Barta's bound for the Heisenberg model on an 18-site fragment of the honeycomb lattice

For 18 spins 1/2, H = Σ Sᵢ·Sⱼ over 20 bonds: 1–4, 2–5, 3–7, 4–5, 4–8, 5–9, 6–10, 7–8, 7–11, 8–12, 9–10, 9–13, 10–14, 11–15, 12–13, 12–16, 13–17, 14–18, 15–16, 17–18. Bound the lowest energy E with total Sᶻ = 0, and the step from E to the lowest energy with Sᶻ = 1.

Bounds are rounded outwards (lower ones down, upper ones up) unless marked “about”. Errors and the step's range come from the printed bounds.

Rotating the sublattice {1,3,5,8,10,11,13,16,18} by π about z (Marshall) makes every exchange element −1/2, so E ≥ min Hψ/ψ for any ψ > 0 on the 48,620 configurations with 9 spins down. By Lieb–Mattis the ground state has spin (9 − 9)/2 = 0, so E is its energy. If a counts antiparallel bonds, ψ = 1 has Hψ/ψ = 5 − a. As a is at most 20 and averages 20×2×9×9/(18×17) = 180/17, −15 ≤ E ≤ −5.588.

Take ψ = tᵃ with t = 1.36. Exchanging an antiparallel bond's spins adds −½t^(the change in a) to the diagonal energy. The worst configuration at each a:
a | configurations | down spins of the worst | Hψ/ψ
20 | 2 | {2,4,6,7,9,12,14,15,17} | −5 − ½(8t⁻² + 4t⁻³ + 8t⁻⁴) ≥ −9.127
18 | 30 | {1,5,6,7,9,12,14,15,17} | −4 − ½(3 + 10t⁻² + 4t⁻³ + t⁻⁴) ≥ −9.145
17 | 88 | {2,4,6,7,9,12,13,14,15} | −3.5 − ½(t³ + 1 + t⁻¹ + 9t⁻² + 2t⁻³ + 3t⁻⁴) ≥ −8.895
16 | 424 | {2,4,6,7,8,9,14,15,17} | −3 − ½(t⁴ + 3 + 2t⁻¹ + 7t⁻² + t⁻³ + 2t⁻⁴) ≥ −9.330
15 | 1088 | {3,4,5,6,11,12,14,16,17} | −2.5 − ½(t² + 8 + 3t⁻¹ + 3t⁻²) ≥ −9.339
14 | 2772 | {4…9,14,15,17} | −2 − ½(t⁴ + 2t² + 3 + 2t⁻¹ + 5t⁻² + t⁻³) ≥ −9.346
13 | 4804 | {1,2,7,9,10,12,13,14,15} | −1.5 − ½(t³ + 4t² + 2 + t⁻¹ + 4t⁻² + t⁻³) ≥ −9.105
12 | 7360 | {1,2,3,10…14,16} | −1 − ½(t⁴ + 3t² + t + 5 + t⁻¹ + t⁻²) ≥ −9.303
11 | 8532 | {1,2,7,8,10…14} | −0.5 − ½(t³ + 5t² + t + 4) ≥ −9.062
10 | 8180 | {1,3,9…14,16} | −½(2t⁴ + t³ + 3t² + 2 + t⁻¹ + t⁻²) ≥ −9.092
9 | 7048 | {1,7…14} | 0.5 − ½(t⁴ + 2t³ + 5t² + 1) ≥ −8.850
8 | 4608 | {1,3,4,5,9,10,14,15,16} | 1 − ½(2t⁴ + t³ + 5t²) ≥ −8.303
7 | 2392 | {2,3,6,7,8,10,12,14,16} | 1.5 − ½(3t⁴ + t³ + 3t²) ≥ −7.664
6 | 972 | {1,4,6,8,10,12,14,15,16} | 2 − ½(4t⁴ + 2t²) ≥ −6.692
5 | 244 | {2,3,5,6,7,9,10,11,15} | 2.5 − ½(3t⁴ + t³ + t²) ≥ −4.815
4 | 70 | {1…5,7,8,12,16} | 3 − ½(2t⁴ + t³ + t²) ≥ −2.604
3 | 4 | {1…5,7,8,11,15} | 3.5 − ½(2t⁴ + t²) ≥ −0.846
2 | 2 | {1,3,4,7,8,11,12,15,16} | 4 − ½(2t⁴) ≥ 0.578
So E ≥ −9.346. Raising t worsens the row a = 14, and lowering it a = 15. Numerically, those values of a hold 18% and 15% of the true state's weight.

For comparison, H is the sum of the stars of 1, 2 and 3 bonds around {1,3,5,8,10,11,13,16,18}, with the minima −(1 + 2)/4, −(2 + 2)/4 and −(3 + 2)/4, so E ≥ −2×0.75 − 3×1 − 4×1.25 = −9.5.

The eigenvector certifies −8.15126 ≤ E ≤ −8.15125. Barta's and Rayleigh's bounds, each optimized, with parameters counted after symmetry and errors relative to that upper end:
  tᵃ (1 parameter): −9.340 (15%) and −7.740 (5.0%)
  a factor per bond (11 parameters, 0.2 s): −8.910 (9.3%) and −7.915 (2.9%)
  + pairs at distance 2 (26 parameters, 0.6 s): −8.785 (7.8%) and −8.000 (1.9%)
  + all pairs (72 parameters, 4 s): −8.478 (4.0%) and −8.090 (0.75%)
Rayleigh's best t is about 1.568, and at its unrounded value Barta's bound is about −13.2.

With 8 spins down, such functions give [−8.411, −8.017]. So by them alone the singlet–triplet gap lies between −8.411 + 8.09 = −0.321 and −8.017 + 8.478 = 0.461, which doesn't even show its sign. That sector's eigenvector certifies [−8.06294, −8.06293], and the two eigenvectors narrow the difference to [0.08831, 0.08833].